Casimir inequalities for a spin-(½, 3/2, ½, 1) Heisenberg strip with four sites, one triangle and one pendant spin per cell

Each cell n ∈ ℤ has spins aₙ, bₙ, cₙ and dₙ of lengths ½, 3/2, ½ and 1 (ħ = 1), and

H = Σₙ [aₙ·bₙ + aₙ·dₙ + dₙ·aₙ₊₁ + bₙ·cₙ + dₙ·dₙ₊₁].

Bound the ground-state energy per cell, e, in exact rationals by adding angular momenta.

Bounds and percentage ranges are rounded outwards (lower ends down, upper ends up), but a fraction's decimal after ≈ is rounded to the nearest. The gap and percentages come from the printed bounds.

Averaged over n, let x = ⟨aₙ·bₙ⟩, y = ⟨aₙ·dₙ + dₙ·aₙ₊₁⟩/2, z = ⟨bₙ·cₙ⟩ and u = ⟨dₙ·dₙ₊₁⟩, so that e = x + 2y + z + u. A block here is two groups of spins, with one coupling inside each and one between them. The pairs in a group of total length A add up to [A(A + 1) − Σs(s + 1)]/2, and groups of lengths A ≥ B have a scalar product in [−B(A + 1), AB]. A block's lowest level, averaged over its images under the lattice's symmetries, is a linear inequality on the means, and a linear program combines these.

Single bonds give x ≥ −5/4, y ≥ −1, z ≥ −5/4 and u ≥ −2, so e ≥ −5/4 − 2 − 5/4 − 2 = −13/2 = −6.5.

Blocks of three spins:
- (d₁ + a₂ + d₂)² ≥ 3/4 (spin ½ or more) puts its three pairs' sum at or above (3/4 − 2×2 − 3/4)/2, so 2y + u ≥ −2 (the last optimum had −4).
Then e = x + (2y + u) + z ≥ −5/4 − 2 − 5/4 = −9/2 = −4.5. An optimal point is x = −5/4, y = −1/2, z = −5/4, u = −1. Such blocks of four, five or six gain nothing in x, y, z and u alone.

Bring in the uncoupled p = ⟨bₙ·dₙ + dₙ·bₙ₊₁⟩/2, which must cancel in the end:
- With d₁ + b₂ + d₂ of length ½, 3/2, 5/2 or 7/2, 5 a₂·(d₁ + b₂ + d₂) + d₁·b₂ + d₁·d₂ + b₂·d₂ is at least −15/4 − 7/2 = −29/4, −25/4 − 2 = −33/4, −35/4 + 1/2 = −33/4 or −45/4 + 4 = −29/4, so 5x + 10y + u + 2p ≥ −33/4.
- d₂·(d₁ + d₃) ≥ −1×(2 + 1), so u ≥ −3/2.
- With d₁ + d₂ of length 0, 1 or 2, −2 b₂·(d₁ + d₂) + 3 d₁·d₂ is at least 0 − 6 = −6, −3 − 3 = −6 or −6 + 3 = −3, so 3u − 4p ≥ −6.
Then e = (1/5)(5x + 10y + u + 2p) + z + (1/2)u + (1/10)(3u − 4p) ≥ −33/20 − 5/4 − 3/4 − 3/5 = −17/4 = −4.25. An optimal point is x = −1, y = −1/4, z = −5/4, u = −3/2, p = 3/8.

All two-group blocks of up to six among nine consecutive spins (ordered a₁, b₁, c₁, d₁, a₂, …), with 23 unknowns, give e ≥ −161/38 ≈ −4.2368 from 6 inequalities, a separate certificate that is not printed. The uncoupled p was picked with hindsight, by trying subsets of the means in this program's certificate.

From above, take products of blocks in which two groups at full length are coupled to their least total spin. The projection theorem gives the moments, and a bond between blocks has their product. Periods of 1 and 2 cells were searched.
- Single spins, repeated every two cells: point a₁, c₁, a₂, c₂, d₂ up and b₁, d₁, b₂ down. Then x = −3/4, y = (−2×1/2 + 2×1/2)/4 = 0, z = −3/4 and u = −1, so e ≤ −5/2 = −2.5.
- Pairs, repeated every two cells: couple b₁ with c₁ to total spin 1, pointing down, so that ⟨b₁·c₁⟩ = −5/4, ⟨bᶻ₁⟩ = −5/4 and ⟨cᶻ₁⟩ = 1/4; likewise b₂ with c₂, pointing down; point a₁, a₂, d₂ up and d₁ down. Then x = −5/8, y = (−2×1/2 + 2×1/2)/4 = 0, z = −5/4 and u = −1, so e ≤ −23/8 = −2.875.
- Up to five spins, repeated every two cells: couple b₁ with a₁ + c₁ (spin 1) to total spin ½, pointing up, so that, for example, ⟨a₁·b₁⟩ = −5/4, ⟨bᶻ₁⟩ = 5/6 and ⟨aᶻ₁⟩ = −1/6; likewise b₂ with a₂ + c₂, pointing up; point d₁ up and d₂ down. Then x = −5/4, y = (−2×1/6 + 2×1/6)/4 = 0, z = −5/4 and u = −1, so e ≤ −7/2 = −3.5.

Numerically, weighted clusters of 9 spins certify e ≥ −4.117 (0.2 s for the best cluster tried), and a matrix-product state of bond dimension 32 certifies e ≤ −3.999 (3 s). The gap between the rational bounds −161/38 (from all two-group blocks) and −7/2 is 0.737, about 18% of |e| ≈ 3.999. By the numerical bounds, the rational lower bound's own error is 16 to 33% of that gap.

The matrix-product state has x = −1.2062, y = −0.1093, z = −1.2492, u = −1.3259 and p = 0.2015 (uncertified). Its excess over −17/4, which includes its own error, is the sum of each inequality's slack times its multiplier:

inequality | slack | multiplier | product
5x + 10y + u + 2p ≥ −33/4 | 0.2031 | 1/5 | 0.0406
z ≥ −5/4 | 0.0008 | 1 | 0.0008
u ≥ −3/2 | 0.1741 | 1/2 | 0.0871
3u − 4p ≥ −6 | 1.2163 | 1/10 | 0.1216

These products, from the rounded means, add up to 0.2501.

With coupling J on the u bonds, e = x + 2y + z + Ju. Keep to coupled pairs. Other blocks then matter too:
- a₂·(d₁ + b₂) ≥ −½×(5/2 + 1), so x + y ≥ −7/4.
- With d₁ + d₂ of length 0, 1 or 2, 4 a₂·(d₁ + d₂) + d₁·d₂ is at least 0 − 2 = −2, −4 − 1 = −5 or −6 + 1 = −5, so 8y + u ≥ −5.
- a₂·(d₁ + b₂ + d₂) ≥ −½×(7/2 + 1), so x + 2y ≥ −9/4.

J | optimal x, y, z, u | e ≥
0 to 1 | −5/4, −1/2, −5/4, −1 | −7/2 − J
1 to 4 | −5/4, −1/4, −5/4, −3/2 | −3 − (3/2)J